Quantum bond vibrations in an acyclic C₁₃H₁₅ skeleton

In a Su–Schrieffer–Heeger model without Coulomb terms, 13 π electrons in all, each of spin ½, move on 13 carbon atoms, bonded along 1–2–3–4–5–6–7–8, 3–12–13, 5–10–11, 6–9. The one-electron matrix h has −t on each of the 12 bonds, and each t is the coordinate of its own untruncated oscillator, with the potential (t − 1)²/κ and the quantum ω. In units of an unstrained bond's hopping, κ = 0.6 and ω = 0.1. Enclose the ground energy E, counted from the free oscillators' zero-point energy.

Bounds are rounded outwards (lower ones down, upper ones up), and both terms of a bond's energy are rounded so as to lower it. The tables' gaps come from the printed numbers.

At t = 1, det(x + h) = x(x − 1)(x + 1)(x⁴ − 4x² + 2)(x⁶ − 7x⁴ + 11x² − 3). The occupied Hückel levels are −2.206, −1.848, −1.338, −1.000, −0.765, −0.587, 0, the last singly, which before rounding give −15.487. A Lewis structure that doubles 2–3, 4–5, 6–9, 7–8, 10–11, 12–13, at t = 1.6, gives E ≤ −6·2.6 = −15.6.

At any geometry the electrons' energy is at least −tr|X|, with X = h − μ, and tr|X| ≤ tr(A + XA⁻¹X)/2 for every matrix A > 0. That is quadratic in the t's, so H lies above a set of softened harmonic oscillators. For μ = 0 and a diagonal A, each atom adds −A/2. A bond gains −ct², with c the mean of 1/A on its two atoms, and its ground energy is −c/(1 − κc) + (ω/2)(√(1 − κc) − 1).
A = 2, as in McClelland's bound, gives E ≥ −13·1 − 12(0.7143 + 0.0082) = −21.67. Better, take A = 1.5 on the five atoms with one bond, 2 on the five atoms with two bonds and 2.4 on the three atoms with three bonds:
four bonds of type 1–2: c = 7/12, 1 − κc = 13/20, energy −0.8975 − 0.0097
one bond of type 1–3: c = 13/24, 1 − κc = 27/40, energy −0.8025 − 0.009
six bonds of type 2–3: c = 11/24, 1 − κc = 29/40, energy −0.6322 − 0.0075
one bond of type 3–3: c = 5/12, 1 − κc = 3/4, energy −0.5556 − 0.0067
So E ≥ −(5·1.5 + 5·2 + 3·2.4)/2 − 4·0.9072 − 1·0.8115 − 6·0.6397 − 1·0.5623 = −21.1908.

From above, relaxing the bonds to t = 1 + κp, with p the bond order, moves the levels to −2.94, −2.49, −1.92, −1.53, −1.22, −0.96, 0, at an elastic cost of 3.334. From the unrounded levels, that determinant gives E ≤ −18.782, and mixing in states with one phonon and one electron–hole pair gives E ≤ −18.816 (30 ms). The tables give upper minus lower bound relative to the upper bound's gain over Hückel, here 3.329. The choice A = |X|, with μ at the Fermi level, makes the inequality exact at one geometry, but here μ lies on the half-filled level, so |X| is singular. The first two rows are worked above, and the last bound is a separate certificate with a full matrix A.
A | E ≥ | gap
a number | −21.67 | 86%
by number of bonds | −21.1908 | 71%
optimized (9 ms) | −19.100 | 8.5%

The optimized A leaves frequencies of 0.41, 0.48, 0.48, 0.50, 0.52, 0.74, 0.79, 0.80, 0.82, 0.83, 0.85, 0.86 times ω. Against the determinant it loses 0.318, 38% of that in the potential's minimum and 62% in zero-point energy, while the phonon admixture gains 0.034. Uncertified:
bonds | relaxed t | mean t in the lower bound
1–2, 10–11, 12–13 | 1.53 | 1.53
2–3, 3–12 | 1.26 | 1.25
3–4 | 1.38 | 1.37
4–5 | 1.38 | 1.38
5–6 | 1.24 | 1.24
5–10 | 1.26 | 1.26
6–7 | 1.20 | 1.20
6–9 | 1.50 | 1.50
7–8 | 1.56 | 1.56

one change | range of relaxed t | E ≥, optimized A | E ≤ | gap
ω = 0.03 | as above | −18.950 | −18.793 | 4.7%
ω = 0.3 | as above | −19.444 | −18.872 | 17%
ω = 0.5 | as above | −19.745 | −18.919 | 24%
ω = 1 | as above | −20.424 | −19.013 | 40%
κ = 0.1 | 1.04 to 1.09 | −16.123 | −16.038 | 15%
κ = 0.2 | 1.08 to 1.18 | −16.723 | −16.590 | 12%
κ = 0.3 | 1.11 to 1.28 | −17.318 | −17.144 | 11%
κ = 1.2 | 1.34 to 2.15 | −22.694 | −22.197 | 7.4%
κ = 1.5 | 1.40 to 2.44 | −24.517 | −23.903 | 7.3%